Ground-state energy of soft matter in the plane with the flat-topped repulsion exp(−(r/1.3)⁶)

Identical classical particles lie in the plane at mean density 1, with the pair energy v(r) = exp(−(r/1.3)⁶). They may coincide. Bound e₀, the infimum of the energy per particle e over all periodic configurations, with any cell and any number of particles in it.

Bounds are rounded outwards (lower ones down, upper ones up). Unless stated otherwise, gaps come from the printed bounds.

Poisson summation gives, for any smooth and rapidly falling radial h,
e = [ĥ(0) − h(0)]/2 + ½ Σ n (v − h)(r) + ½ Σ m ĥ(k),
where n is the mean number of partners at distance r, m ≥ 0 is the Bragg intensity at |k| > 0 (1 for each reciprocal vector of a lattice), and transforms use exp(−2πik·x). The first term is Cohn and Kumar's bound if h ≤ v and ĥ ≥ 0. Numerically v̂(0) = 4.741, and v̂ dips to −0.42 at k = 0.64, so h = v isn't allowed. The triangular crystal has its first Bragg shell at 1.075, and putting that at the dip would take (1.075/0.64)² = 2.8 particles per site.

The best trial crystal from a wider scan, and four of its rivals, with each pair on a site costing v(0) = 1. Both v and e use the unrounded r, and e covers all shells, with the tail bounded.
crystal | per site | first three r (n) on other sites | v(r) | e, at most
triangular | 2 | 1.52 (12), 2.632 (12), 3.039 (12) | 0.0779, <10⁻¹², <10⁻¹² | 0.9677
triangular | 3 | 1.861 (18), 3.224 (18), 3.722 (18) | 0.000182, <10⁻¹², <10⁻¹² | 1.002
square | 3 | 1.732 (12), 2.449 (12), 3.464 (12) | 0.00372, <10⁻¹², <10⁻¹² | 1.023
kagome | 3 | 1.612 (12), 2.792 (12), 3.224 (18) | 0.0264, <10⁻¹², <10⁻¹² | 1.159
square | 2 | 1.414 (8), 2 (8), 2.828 (8) | 0.191, 1.74×10⁻⁶, <10⁻¹² | 1.263
Thick alternating slabs of two crystals do better: triangular with 3 per site (volume 0.82 per particle, e ≤ 1.0780) and triangular with 2 per site (volume 1.14 per particle, e ≤ 0.6369). The lever rule gives them 7/16 and 9/16 of the particles, so e₀ ≤ 0.8299.

A certificate of degree 3. With x = 0.4πr² and y = πk²/0.4, the transform takes x, x², x³ times e⁻ˣ to 1 − y, 2 − 4y + y², 6 − 18y + 9y² − y³ times 0.4^(−1) e⁻ʸ. So
h = (0.9995 + 0.1229x + 0.1387x² − 0.06442x³) e⁻ˣ has
ĥ = 0.4^(−1) (1.01328 + 0.48186y − 0.44108y² + 0.06442y³) e⁻ʸ.
Interval arithmetic proves h ≤ v and ĥ ≥ 0. It's nearly tight at r = 0 (v = 1.000, h = 0.9995), r = 1.66 (v = 0.01310, h = 0.01296) and k = 0.71 (ĥ = 0.00024). With ĥ(0) = 2.5332 it gives e₀ ≥ 0.766.

Higher degrees, verified in the same way, with the best of five widths. Gaps are relative to the upper bound. The shells (uncertified) are the first with a weight over 0.001 in the relaxed optimum, the cheapest n, m ≥ 0 that obey Poisson's formula to that degree. No configuration need have them.
degree | x/πr² | r (n) | k (m) | lower bound | gap | seconds (for that width)
3 | 0.4 | 0 (1.33), 1.655 (14.7) | 0.711 (6.3) | 0.7688 | 7.4% | 0.07
7 | 0.4 | 0 (1.37), 1.655 (14.3), 2.958 (22.3) | 0.699 (6.03), 1.249 (9.47) | 0.7850 | 5.4% | 0.1
15 | 0.4 | 0 (1.37), 1.655 (14.2), 2.869 (14.4) | 0.698 (6), 1.21 (6.09) | 0.7867 | 5.2% | 0.1
27 | 0.8 | 0 (1.37), 1.655 (14.2), 2.867 (14.2) | 0.698 (6), 1.208 (6) | 0.7868 | 5.2% | 0.3
Degree 41 gave no better verified bound. So 0.7868 ≤ e₀ ≤ 0.8299.

The gap, from unrounded values, shell by shell in the best trial state (within a slab, m is multiplied by its density):
crystal, per site | shell | n or m | share of gap
triangular, 3 | r = 0 | 2 | under 0.1%
triangular, 3 | r = 1.685 | 18 | 6.7%
triangular, 3 | k = 0.685 | 7.32 | 1.8%
triangular, 3 | k = 1.187 | 7.32 | 0.1%
triangular, 2 | r = 0 | 1 | under 0.1%
triangular, 2 | r = 1.623 | 12 | 8.5%
triangular, 2 | k = 0.712 | 5.26 | 1.8%
triangular, 2 | k = 1.233 | 5.26 | 0.1%
The density difference between the slabs, which is intensity near k = 0, supplies 80.6%. Farther shells supply 0.4%.

The last h also proves e₀ ≥ 1.2868ρ − 0.5 at every density ρ. If no two particles are closer than r₀, h ≤ v is only needed beyond it, and degree 41 gives e ≥ 0.7887 for r₀ = 0.05, e ≥ 0.7947 for r₀ = 0.1 and e ≥ 0.8416 for r₀ = 0.2. So no configuration that keeps all particles 0.2 apart can reach e₀.